Bound states of a network with three attractive vertices and one lead

The wires are AB, AC, BC, BE, DE of length 1; AD, AF, CF, EF of length 2. A half-infinite lead starts at E. A continuous ψ has the energy ∫ψ′² + Σαψ(vertex)², with α = −1 at A, D and E; α = 0 at B and F; α = 2 at C. Count the levels λ = −κ² below the continuum, and bound them.

Bounds on λ and κ are rounded outwards (lower ones down, upper ones up), and for the supersolution κ coth κℓ is rounded down and κ/sinh κℓ up. Percentages and factors come from the printed bounds, and are rounded up.

For given vertex values, named after the vertices, the least energy is approached with ψ linear on the wires and nearly constant on the leads:

2A² + 3B² + 9C²/2 + D²/2 + 3E²/2 + 3F²/2 − 2AB − 2AC − AD − AF − 2BC − 2BE − CF − 2DE − EF
= (1/2)(D − A − 2E)² + 3(B − A/3 − C/3 − E/3)² + (7/6)(A − 8C/7 − 8E/7 − 3F/7)² + (37/14)(C − 26E/37 − 15F/37)² − (271/74)(E + 135F/271)² + (477/271)F².

With one negative square, there is exactly one negative level.

Cutting every wire at its midpoint lowers all levels, and forcing ψ = 0 at a vertex's neighbours raises the lowest. Either way, each attractive vertex is left at the centre of a star, whose κ solves one equation.

vertex | cut star | pinned star
A | κ[2 tanh(κ/2) + 2 tanh(κ)] = 1, κ ≤ 0.602 | unbound: Σ1/ℓ = 3 ≥ 1
D | κ[tanh(κ/2) + tanh(κ)] = 1, κ ≤ 0.888 | unbound: Σ1/ℓ = 3/2 ≥ 1
E | κ[1 + 2 tanh(κ/2) + tanh(κ)] = 1, κ ≤ 0.509 | unbound: Σ1/ℓ = 5/2 ≥ 1

So λ₁ ≥ −0.789. No pinned star binds, though the network does.

For given vertex values, the least energy plus κ²∫ψ² is a quadratic form. Its matrix Q has the diagonal α + κ×(leads) + Σκ coth κℓ and the off-diagonals −κ/sinh κℓ. At κ = 0.52, (κ coth κℓ, κ/sinh κℓ) is (1.088, 0.957) for ℓ = 1; (0.668, 0.421) for ℓ = 2. Rounded down and applied to (21, 18, 9, 50, 30, 13), Q gives

A: 2.512×21 − 0.957×(18 + 9) − 0.421×(50 + 13) = 0.39
B: 3.264×18 − 0.957×(21 + 9 + 30) = 1.332
C: 4.844×9 − 0.957×(21 + 18) − 0.421×13 = 0.8
D: 0.756×50 − 0.421×21 − 0.957×30 = 0.249
E: 2.364×30 − 0.957×(18 + 50) − 0.421×13 = 0.371
F: 2.004×13 − 0.421×(21 + 9 + 30) = 0.792

Such a positive vector with no negative row (a supersolution) makes Q positive semidefinite, so λ₁ ≥ −0.2704. In general Q has one negative pivot for each level below −κ². Take the pivots from A to F.

At κ = 0.51 they are 2.50, 2.89, 3.86, 0.652, 0.321, 0.043, and at 0.509 the negative one is F's −0.0038, so −0.2601 ≤ λ₁ ≤ −0.2590.

Against that upper bound, κ² of the deepest cut star overstates the binding energy by at most a factor of 3.1, and the supersolution, with κ set just above the numerical ground state's, overstates it by at most 4.5%.

With R the inverse of the zero-energy form's matrix, changing one α by −1/Rᵥᵥ makes that form singular, and a level passes through zero.

vertex | α | Rᵥᵥ | the count becomes
A | −1 | 17/53 | 2 for α < −70/17 ≈ −4.12
B | 0 | 112/477 | 2 for α < −477/112 ≈ −4.26
C | 2 | 13/53 | 2 for α < −27/13 ≈ −2.08
D | −1 | −13/53 | 0 for α ≥ 40/13 ≈ 3.08
E | −1 | −7/53 | 0 for α ≥ 46/7 ≈ 6.57
F | 0 | 271/477 | 2 for α < −477/271 ≈ −1.76